The magnetization curve of the spin-1 Heisenberg twisted AB₂ chain

Each cell n ∈ ℤ has spins aₙ, bₙ and cₙ of length 1 (ħ = 1), and

H = H₀ − h Sᶻ_total, with H₀ = Σₙ [aₙ·bₙ + cₙ·aₙ₊₁ + 0.25 (aₙ·cₙ + bₙ·aₙ₊₁)].

Bound M, the ground state's Sᶻ per cell, for h ≥ 0.

Bounds on energies, M and h are rounded outwards (lower ones down, upper ones up). Widths come from the printed bounds.

Let e(h) be the ground-state energy per cell. At h = 1.5, the translates of

K = 0.5 a₁·b₁ + 0.5 a₂·b₂ + c₁·a₂ + 0.25 a₁·c₁ + 0.25 b₁·a₂ − 0.6 aᶻ₁ − 0.9 aᶻ₂ − 1.1 bᶻ₁ − 0.4 bᶻ₂ − 1.5 cᶻ₁

add up to H. The lowest sectors of K begin at −4.183 for total Sᶻ = 0 (51 states), −4.843 for 1 (45), −4.824 for 2 (30) and −4.483 for 3 (15). So e(1.5) ≥ −4.843.

Below, L ≤ e comes in the same way from clusters of up to seven spins, with optimized weights. These are separate certificates, which are not printed, and L(1.5) = −4.813 improves on the bound from K. A matrix-product state with ⟨H₀⟩ ≤ ε and magnetization m (both rounded safely) gives e ≤ U = ε − hm, rounded up. Reversing all spins shows that M ≥ 0 for h > 0. A ground state at h is a trial state at h′, so (h′ − h)M ≤ U(h) − L(h′), and the best h′ on each side gives the last column. A cluster certificate proves M = 3 for h > 3.751.

h | ε | m | U | L | proved M
0 | −3.3015 | 1 | −3.3015 | −3.33 | within ±1.01
0.3 | −3.3015 | 1 | −3.6015 | −3.616 | 0.90 to 1.01
0.6 | −3.3015 | 1 | −3.9015 | −3.914 | 0.952 to 1.013
0.9 | −3.3015 | 1 | −4.2015 | −4.2115 | 0.975 to 1.020
1.2 | −3.3015 | 1 | −4.5015 | −4.511 | 0.983 to 1.030
1.5 | −3.3015 | 1 | −4.8015 | −4.813 | 0.987 to 1.059
1.8 | −3.3015 | 1 | −5.1015 | −5.119 | 0.99 to 1.19
2.1 | −2.798 | 1.2493 | −5.4215 | −5.456 | 1.01 to 1.56
2.4 | −2.0904 | 1.5642 | −5.8444 | −5.887 | 1.29 to 1.85
2.7 | −1.2384 | 1.8974 | −6.3613 | −6.397 | 1.58 to 2.06
3 | −0.9588 | 2 | −6.9588 | −6.979 | 1.87 to 2.21
3.3 | −0.0027 | 2.3007 | −7.595 | −7.621 | 2.05 to 2.54
3.6 | 1.1747 | 2.6416 | −8.335 | −8.357 | 2.38 to 2.89
3.9 | 2.5 | 3 | −9.2 | −9.2 | 3

The trial energy −3.3015 − h exceeds L(0) by at most 0.0285 and L(1.8) by at most 0.0175, so 1 − 0.0285/h ≤ M ≤ 1 + 0.0175/(1.8 − h) in between. For 0.45 ≤ h ≤ 1.35, this keeps M within 0.93 to 1.04, where 1 is 1/3 of saturation. The trial state at h = 0 has, averaged over n, ⟨aᶻₙ⟩ = −0.658, ⟨bᶻₙ⟩ = 0.829, ⟨cᶻₙ⟩ = 0.829, ⟨aₙ·bₙ⟩ = −1.453, ⟨cₙ·aₙ₊₁⟩ = −1.453, ⟨aₙ·cₙ⟩ = −0.791 and ⟨bₙ·aₙ₊₁⟩ = −0.791.

At h = 0.9, the rows 0.3 and 1.5 give (−3.616 + 4.2015)/0.6 ≤ M ≤ (−4.2015 + 4.813)/0.6. That interval depends on the cluster (a run of sites in the order a₁, b₁, c₁, a₂, …) as follows.

best of up to three clusters of each length, by the sum of both L | L(0.3) | L(1.5) | M(0.9) | width, as a part of saturation | time
a₁…a₂ | −4.223 | −4.945 | 0 to 1.24 | 41% | 0.06 s
b₁…c₂ | −3.631 | −4.915 | 0.95 to 1.19 | 8.0% | 0.1 s
a₁…c₂ | −3.63 | −4.835 | 0.95 to 1.06 | 3.7% | 0.5 s
first table (up to 7 spins) | −3.616 | −4.813 | 0.975 to 1.020 | 1.5% | 0.9 s

The rounded table can't prove an exactly flat plateau, but it limits how wide one can be. A state of magnetization M has ⟨H₀⟩ ≥ L + hM for every row of the first table. To be a ground state it must lie at or below every trial energy, which is possible only between the fields listed here for chosen values of M.

M | ⟨H₀⟩ ≥ | lowest h | highest h
0 | −3.33 | 0 | (−3.3015 + 3.33)/1 ≤ 0.03
1 | −3.311 | 0 | (−2.798 + 3.311)/(1.2493 − 1) ≤ 2.06
2 | −0.979 | (−0.979 + 2.0904)/(2 − 1.5642) ≥ 2.55 | (−0.0027 + 0.979)/(2.3007 − 2) ≤ 3.25